Free energy of a spin-1 Heisenberg cluster on a wheel of 6 spokes

Quantum spins a, b, c, d, e, f, g of size 1 have H = ΣJ S·S′ = a·b + a·c + a·d + a·e + a·f + a·g − 2 (b·c + b·g + c·d + d·e + e·f + f·g). With ħ and Boltzmann's constant 1, bound F = −T ln Z at T = 4.

Bounds are rounded outwards (lower ones down, upper ones up), and the gaps between them come from the printed numbers.

There are 3⁷ = 2187 states. With X = S(S + 1) = 2, the means mₙ of Hⁿ over them are m₁ = 0, m₂ = ΣJ²XX′/3 = (6×2² + 6×4×2²)/3 = 40 and, with six triangles, abc, abg, acd, ade, aef and afg, m₃ = (2/3)ΣΠ(JX) − ΣJ³XX′/6 = (2/3)(−6×16) − (−168)/6 = −36. Exact integer traces give the next ones as 13760/3, −123580/9, 22736168/27, −128204972/27.

Adding angular momenta, a·(b + c + d + e + f + g) ≥ −7, −2 c·(b + d) ≥ −4, −2 g·(b + f) ≥ −4 and −2 e·(d + f) ≥ −4, so H ≥ −19. Likewise a·(b + c + d + e + f + g) ≤ 6, −2 c·(b + d) ≤ 6, −2 g·(b + f) ≤ 6 and −2 e·(d + f) ≤ 6, so H ≤ 24.

Z/2187 is the mean over the spectrum of φ(x) = exp(−(1/4)x), whose derivatives alternate in sign. A Gauss, Radau or Lobatto rule replaces the spectrum by a few weighted nodes with the same first K moments. It fixes none, one or both of those two ends as nodes, and the others are the roots of an orthogonal polynomial. By Hermite's remainder it overestimates Z if it has a node at −19, and otherwise underestimates it.
K = 2: Radau gives (40/401) φ(−19) + (361/401) φ(40/19) ≈ 11.530 + 0.532, so F ≥ −40.722.
   Radau gives (72/77) φ(−5/3) + (5/77) φ(24) ≈ 1.4184 + 0.0002, so F ≤ −32.159.
K = 3: Lobatto gives 0.06372 φ(−19) + 0.9073 φ(59/104) + 0.02900 φ(24) ≈ 7.365 + 0.787 + 7×10⁻⁵, so F ≥ −39.155.
   Gauss, from the roots of 10x² + 9x − 400, gives 0.46451 φ(−6.7905) + 0.5355 φ(5.891) ≈ 2.5367 + 0.1228, so F ≤ −34.673.
K = 4: Radau, from the roots of 9117x² − 33893x − 276052, gives 0.024221 φ(−19) + 0.6044 φ(−3.949) + 0.3714 φ(7.667) ≈ 2.800 + 1.622 + 0.055, so F ≥ −36.757.
   Radau, from the roots of 4182x² + 17058x − 145123, gives 0.3496 φ(−8.273) + 0.6421 φ(4.194) + 0.008289 φ(24) ≈ 2.766 + 0.225 + 2×10⁻⁵, so F ≤ −35.143.
K = 5: Lobatto, from the roots of x² − 0.94494x − 31.852, gives 0.01805 φ(−19) + 0.50736 φ(−5.1910) + 0.4710 φ(6.136) + 0.003613 φ(24) ≈ 2.086 + 1.857 + 0.102 + 9×10⁻⁶, so F ≥ −36.352.
   Gauss, from the roots of x³ + 2.7632x² − 112.18x − 74.526, gives 0.141533 φ(−11.7620) + 0.6424 φ(−0.6563) + 0.2161 φ(9.655) ≈ 2.679 + 0.757 + 0.019, so F ≤ −35.720.
K = 6: Radau, from the roots of x³ − 5.1397x² − 82.800x + 164.76, gives 0.0110121 φ(−19) + 0.287624 φ(−7.9272) + 0.574301 φ(1.8535) + 0.127063 φ(11.213) ≈ 1.273 + 2.087 + 0.361 + 0.008, so F ≥ −36.026.
   Radau, from the roots of x³ + 7.125x² − 94.39x − 225.9, gives 0.096000 φ(−13.036) + 0.5935 φ(−2.150) + 0.3090 φ(8.061) + 0.001497 φ(24) ≈ 2.498 + 1.016 + 0.041 + 4×10⁻⁶, so F ≤ −35.834.

Twenty traces took 5 s. Gaps are relative to −T ln 2187 − F, which is 5.19 at the last row's midpoint, and K = 11 is skipped.
K | F ≥ | F ≤ | gap
6 | −36.026 | −35.834 | 3.7%
7 | −35.981 | −35.926 | 1.1%
8 | −35.956 | −35.941 | 0.29%
9 | −35.9523 | −35.9492 | 0.060%
10 | −35.95089 | −35.95021 | 0.013%
12 | −35.950705 | −35.950683 | 0.00042%
13 | −35.9507004 | −35.9506974 | 5.8×10⁻⁵%
For the lower bound at K = 6, the bond-by-bond floor −24 gives −36.171.

The susceptibility has χT = tr M²e^(−H/T)/Z, with M = ΣSᶻ. The same rules bound that trace, on the spectrum weighted by M², and it is divided by the opposite bound on Z. The mean of M² over all states is ΣX/3 = 14/3, that of M²H is (2/9)ΣJXX′ = −16/3, and higher powers of H give 1720/9, −8120/9, 73832/3, −17962952/81. With K = 12:
T | F ≥ | F ≤ | χT ≥ | χT ≤
16 | −124.316 | −124.315 | 5.013 | 5.014
8 | −64.097 | −64.096 | 5.409 | 5.410
4 | −35.951 | −35.950 | 6.440 | 6.441
2 | −24.947 | −24.939 | 8.45 | 8.51
1 | −21.52 | −21.38 | 8.93 | 10.96